He⁺ in a spherical cavity with a screening cloud: local-energy bounds

In atomic units, H = −½∇² − 2/r + 2 − (8/27)r² acts in the 3D continuum region r < 1.5, with ψ = 0 at r = 1.5. The terms after the first two are the potential of a uniform cloud of charge −2 that fills the ball. Bound E, the lowest level with ℓ = 2, from both sides. Levels are counted within that sector.

Bounds, including intermediate ones, are rounded outwards (lower ones down, upper ones up). Gaps and shortfalls come from the printed numbers.

The terms 2 − (8/27)r² are at least 4/3. Removing the wall at r = 1.5 lowers every level, to the Coulomb level n = 2 + 1 = 3, so E ≥ −2²/(2·3²) + 4/3 ≥ 1.111. A share 0.17 of the kinetic energy holds −2/r above its level n = 3, −(2/9)/0.17. The other 0.83 sees the empty cavity, whose lowest level exceeds 7.381, so E ≥ 0.83·7.381 − (2/9)/0.17 + 4/3 ≥ 6.152. The tangent 2/r ≤ (9/8)/r² + 8/9 turns the empty cavity's Bessel order 5/2 into 2. That function's first positive zero exceeds 5.135, so E ≥ 5.135²/4.5 − 8/9 + 4/3 ≥ 6.304.

Put r = 1.5x and write the radial function as r² f(x). On 0 < x < 1,
  Hf = [−2x f″ − 12f′ − (12 − 18x + 6x³)f]/(9x).
The boundary condition is f(1) = 0. If f > 0 inside, E lies between the extremes of the local energy e = Hf/f (Barta). For e to stay finite, f needs f′(0) = −f(0) (the cusp) and f″(1) = −6f′(1).

For f = a₀ + a₁x + a₂x² + a₃x³ that means a₀ + a₁ = 0, a₀ + a₁ + a₂ + a₃ = 0 and 3a₁ + 7a₂ + 12a₃ = 0, so f = 5 − 5x − 3x² + 3x³ = (1 − x)(5 − 3x²). Then e = (78 + 12x − 28x² + 6x⁴)/(15 − 9x²), which is least at x = 0 and greatest at x = 1, so 5.2 ≤ E ≤ 34/3.

Degree 4 allows:
  f = (1 − x)(7 − 9x² + 4x³) = 7 − 7x − 9x² + 13x³ − 4x⁴,
  f′ = −7 − 18x + 39x² − 16x³,
  f″ = −18 + 78x − 48x²,
  9x·Hf = 462x − 642x² − 72x³ + 324x⁴ − 18x⁵ − 78x⁶ + 24x⁷,
  e = (154 − 60x − 84x² + 24x³ + 18x⁴ − 8x⁵)/(21 − 27x² + 12x³).
Expand both polynomials in x^j(1 − x)^(5 − j):
j | numerator | denominator | ratio
0 | 154 | 21 | 7.333
1 | 710 | 105 | 6.762
2 | 1216 | 183 | 6.645
3 | 952 | 141 | 6.752
4 | 344 | 48 | 7.167
5 | 44 | 6 | 7.333
The denominators are positive, so f has no other zero and e is a weighted mean of the ratios. Rows 2 and 0, rounded outwards, prove 6.644 ≤ E ≤ 7.334.

Degree 6 does better:
  f = (1 − x)(47 − 54x² + 2x³ + 27x⁴ − 9x⁵) = 47 − 47x − 54x² + 56x³ + 25x⁴ − 36x⁵ + 9x⁶,
  f′ = −47 − 108x + 168x² + 100x³ − 180x⁴ + 54x⁵,
  f″ = −108 + 336x + 300x² − 720x³ + 270x⁴,
  9x·Hf = 2922x − 2886x² − 3726x³ + 4590x⁴ + 18x⁵ − 1092x⁶ + 12x⁷ + 216x⁸ − 54x⁹,
  e = (974 + 12x − 1230x² + 300x³ + 306x⁴ − 58x⁵ − 54x⁶ + 18x⁷)/(141 − 162x² + 6x³ + 81x⁴ − 27x⁵).
Expand both polynomials in x^j(1 − x)^(7 − j):
j | numerator | denominator | ratio
0 | 974 | 141 | 6.9078
1 | 6830 | 987 | 6.9200
2 | 19296 | 2799 | 6.8939
3 | 28420 | 4131 | 6.8797
4 | 23536 | 3420 | 6.8819
5 | 10994 | 1593 | 6.9014
6 | 2688 | 390 | 6.8923
7 | 268 | 39 | 6.8718
Rows 7 and 1, rounded outwards, prove 6.8717 ≤ E ≤ 6.9200.

The next level in the sector is Δ ≈ 10.5 higher. Polynomials fitted to flatten e about a numerical solution's energy, checked exactly, give:
degree | lower | upper | gap/Δ | seconds
5 | 6.76 | 7.01 | 0.024 | 0.009
7 | 6.8878 | 6.8916 | 3.6e-4 | 0.01
9 | 6.8897437 | 6.8897478 | 3.9e-7 | 0.01

At E ≈ 6.890 the eigenfunction's series begins 1 − x − 1.14x² + 1.20x³ + 0.415x⁴ − 0.519x⁵, and f/47 begins 1 − x − 1.15x² + 1.19x³ + 0.532x⁴ − 0.766x⁵. The printed f of degree 6 has ⟨r⟩ ≈ 0.9531, against 0.9531 for the eigenfunction (both uncertified). Its bounds are 0.0046 Δ apart, while its mean energy is only 2.0e-8 Δ above E (from unrounded values). The comparison bounds fall short of the best upper bound by 0.55 Δ (free atom), 0.070 Δ (shared kinetic energy) and 0.056 Δ (inverse-square tangent).

Local-energy bounds on the same level with ∂ψ/∂r = −σψ at r = 1.5:
σ | lower | upper
0 | 2.348 | 2.349
0.7 | 3.197 | 3.198
7 | 5.764 | 5.765
∞ (ψ = 0) | 6.889 | 6.890